Local energies of the spin-(1, ½) XYZ chain

Each cell n ∈ ℤ has spins aₙ and bₙ of lengths 1 and ½ (ħ = 1), and

H = Σₙ [−aˣₙbˣₙ − bˣₙaˣₙ₊₁ − 0.75 (aʸₙbʸₙ + bʸₙaʸₙ₊₁) − 0.4 (aᶻₙbᶻₙ + bᶻₙaᶻₙ₊₁)].

Bound the ground-state energy per cell, e, by Barta's inequality with Jastrow functions.

Bounds are rounded outwards (lower ones down, upper ones and ⟨H⟩ up), but a fraction's decimal after ≈ is rounded to the nearest. Gaps come from the printed bounds.

No off-diagonal element in the z basis is positive. The ground state is then nonnegative, so for any ψ > 0, e is an average of the local energy Hψ/ψ per cell over configurations, and at least its minimum. For spins of length s and z component m, put ψ = φ Π √binomial(2s, s + m). A step from m to m ± 1 then contributes s ∓ m in place of a square root. A pattern lists the sites in the order a₁, b₁, a₂, … and repeats. In patterns, +, 0 and − are m = 1, 0 and −1.

For φ = 1 the local energy is −0.65 on +↑, −1.35 on +↓, −1 on 0↑, −0.825 on +↑0↑ and −1.175 on +↓0↓, and a search of all patterns finds nothing lower than −1.35.

For φ = Πₙ u^((aᶻₙ)²), lowering aᶻₙ and lowering bᶻₙ multiplies φ by u^(−2aᶻₙ + 1); lowering aᶻₙ and raising bᶻₙ, by u^(−2aᶻₙ + 1); lowering bᶻₙ and lowering aᶻₙ₊₁, by u^(−2aᶻₙ₊₁ + 1); lowering bᶻₙ and raising aᶻₙ₊₁, by u^(2aᶻₙ₊₁ + 1) (with the values before the move).

pattern | local energy | at u = 8/7
+↑ | −0.4 − 0.25u⁻¹ | −0.6188
+↓ | 0.4 − 1.75u⁻¹ | −1.1313
0↑ | −u | −1.1429
+↑+↓ | −u⁻¹ | −0.8750
+↓0↓ | 0.2 − 0.875u⁻¹ − 0.5u | −1.1371

Each piece of the local energy depends on at most two consecutive spins, so a configuration is a path through overlapping words, and the lowest is a cycle. The table shows a few, including the lowest from a search of them all, the pattern 0↑, so e ≥ −8/7 ≈ −1.1429.

For φ = Πₙ u^(2 (aᶻₙbᶻₙ + bᶻₙaᶻₙ₊₁)), lowering aᶻₙ and lowering bᶻₙ multiplies φ by u^(−2bᶻₙ₋₁ − 2aᶻₙ − 2aᶻₙ₊₁ + 1); lowering aᶻₙ and raising bᶻₙ, by u^(−2bᶻₙ₋₁ + 2aᶻₙ + 2aᶻₙ₊₁ − 1); lowering bᶻₙ and lowering aᶻₙ₊₁, by u^(−2aᶻₙ − 2aᶻₙ₊₁ − 2bᶻₙ₊₁ + 1); lowering bᶻₙ and raising aᶻₙ₊₁, by u^(−2aᶻₙ − 2aᶻₙ₊₁ + 2bᶻₙ₊₁ − 1).

pattern | local energy | at u = 19/20
+↑ | −0.4 − 0.25u⁻⁴ | −0.7069
+↓ | 0.4 − 1.75u⁴ | −1.0254
0↑ | −1 | −1.0000
+↑+↓ | −0.125u⁻² − 0.875u² | −0.9282
+↑0↓ | −0.75 − 0.21875u⁻⁴ − 0.03125u⁴ | −1.0440
+↑−↓ | −0.875u⁻² − 0.125u² | −1.08234
+↓0↑−↑0↓ | −0.2375 − 0.875u² − 0.0625u⁴ | −1.0781

With words of four spins, the search finds no cycle below the pattern +↑−↓, so e ≥ −1.0824.

A matrix-product state of bond dimension 16 gives e ≤ −1.01973. Each row below optimizes one factor for every product of z components of its type and of even degree. Distances count places in the order above. The factors printed above were simplified, so a row of the same type can do better. A gap is the distance to −1.01973 as a fraction of |e| ≈ 1.01973.

products | factors | e ≥ | gap | some lowest patterns | ⟨H⟩ in ψ | time
one site | 1 | −1.138 | 12% | 0↓, −↑ | −0.991 | 0.01 s
pairs, distance ≤ 1 | 3 | −1.081 | 6.0% | +↑−↓, +↓−↑, 0↑0↓ | −1.0122 | 0.01 s
pairs, distance ≤ 2 | 5 | −1.053 | 3.3% | +↑−↓, +↓−↑, 0↑0↓ | −1.0174 | 0.05 s
pairs, distance ≤ 3 | 7 | −1.037 | 1.7% | 0↑0↓, +↓0↑−↑0↓, 0↑0↑0↓0↓ | −1.01897 | 0.06 s
pairs, distance ≤ 4 | 9 | −1.032 | 1.2% | +↑−↑−↑, +↓0↑0↓, +↑0↓−↓0↑ | −1.01926 | 0.3 s
degree ≤ 4, distance ≤ 2 | 9 | −1.050 | 3.0% | +↑−↓, +↓−↑, 0↑0↓ | −1.0179 | 0.05 s
degree ≤ 4, distance ≤ 3 | 19 | −1.035 | 1.5% | 0↑0↓, +↑+↑−↓−↓, +↑+↓−↓−↑ | −1.01910 | 0.2 s

So local energies and that state give −1.032 ≤ e ≤ −1.01973. The lower bound comes from the optimized factors of the row “pairs, distance ≤ 4”, by a separate certificate that is not printed. For comparison, locally translation-invariant density matrices on six spins give e ≥ −1.02035 (0.4 s), a gap of 0.00062, which is 20 times narrower than the 0.01227 of local energies. Altogether, with those density matrices, −1.02035 ≤ e ≤ −1.01973.